Certified correlations of the spin-(½, 2) Heisenberg comb

Each cell n ∈ ℤ has spins aₙ and bₙ of lengths ½ and 2 (ħ = 1), and

H = Σₙ [aₙ·aₙ₊₁ + 0.5 aₙ·bₙ].

Bound the mean of O = bₙ·aₙ₊₁, averaged over n, in every ground state, and then other correlations.

Bounds, including those on probabilities, are rounded outwards (lower ones down, upper ones up). Widths and probabilities come from the printed bounds.

The spectrum of O runs from −1.5 to 1. A matrix-product state of bond dimension χ = 48 has energy at most U = −0.9658 per cell. A ground state of H is a trial state for H + tΣₙO, so if that operator's energy is at least L(t), then t⟨O⟩ ≥ L(t) − U.

For t = 0.25, that operator is the sum of the translates of

K = a₁·a₂ + 0.5 a₁·b₁ + 0.25 b₁·a₂.

The sectors of K begin at −0.875 for total spin 1, −0.875 for 2 and 1 for 3. So ⟨O⟩ ≥ (−0.875 + 0.9658)/0.25 ≥ 0.363.

Averaged over translations, any state's density matrix on the consecutive sites a₁, b₁, a₂, b₂, a₃, b₃, a₄ (written a₁…a₄) has equal marginals on its first and last five spins. Minimizing the energy over all such matrices, at round values of t picked with hindsight from the optimization below, gives:

t | L(t) | ⟨O⟩
−1 | −1.937 | ≤ 0.972
−0.5 | −1.450 | ≤ 0.969
−0.2 | −1.1624 | ≤ 0.983
0.1 | −0.8851 | ≥ 0.807
0.2 | −0.8173 | ≥ 0.742
0.5 | −1.055 | ≥ −0.179

With t optimized for each side, and shown rounded, the interval closes as follows. Each row rests on separate certificates, which are not printed. At infinite t, H drops out, which leaves a bound on O alone, such as an end of its spectrum. Widths are fractions of the operator's spectral range.

best cluster tried of each length, by L(0) | L(0) | best t (lower, upper) | ⟨O⟩ | width | time
a₁b₁a₂ | −1.094 | 0.25, −∞ | 0.363 to 1 | 25% | 0.05 s
a₁…b₂ | −1.094 | 0.25, −∞ | 0.363 to 1 | 25% | 0.1 s
a₁…a₃ | −1.00001 | 0.1592, −∞ | 0.753 to 1 | 9.9% | 0.1 s
a₁…b₃ | −0.982 | 0.16, −0.82 | 0.804 to 0.981 | 7.1% | 0.3 s
a₁…a₄ | −0.9758 | 0.169, −0.53 | 0.839 to 0.968 | 5.2% | 0.8 s

Without any U, a₁…a₄ allows −1.5 to 1; with U = −0.74999 (χ = 1), −0.334 to 1; with U = −0.952 (χ = 2), 0.758 to 0.985; with U = −0.9618 (χ = 4), 0.815 to 0.974; with U = −0.9645 (χ = 8), 0.831 to 0.970.

The same method bounds other means. The last two columns, from the density matrix that gives L(0) and from the trial state, are uncertified.

operator | spectral range | proved on a₁…a₄ | width | at L(0) | trial state
aₙ·aₙ₊₁ | 1 | −0.360 to −0.258 | 10% | −0.312 | −0.300
aₙ·bₙ | 2.5 | −1.415 to −1.211 | 8.2% | −1.327 | −1.333
bₙ·aₙ₊₁ | 2.5 | 0.839 to 0.968 | 5.2% | 0.918 | 0.882
bₙ·bₙ₊₁ | 10 | −4.823 to −4.176 | 6.5% | −4.731 | −4.430
bₙ·aₙ₊₂ | 2.5 | −0.982 to −0.621 | 14% | −0.834 | −0.744
aₙ·aₙ₊₂ | 1 | 0.129 to 0.233 | 10% | 0.199 | 0.165
bₙ·bₙ₊₂ | 10 | 2.908 to 3.933 | 10% | 3.786 | 3.512
bₙ·aₙ₊₃ | 2.5 | 0.454 to 0.970 | 21% | 0.918 | 0.677

These averages over n have consequences. The spins aₙ and aₙ₊₁ are entangled for at least some n, as −0.258 < −0.25, the limit for separable states, and form a singlet with mean probability 50.8 to 61.0%. The spins aₙ and bₙ are entangled for at least some n, as −1.211 < −1. The spins bₙ and bₙ₊₁ are entangled for at least some n, as −4.176 < −4.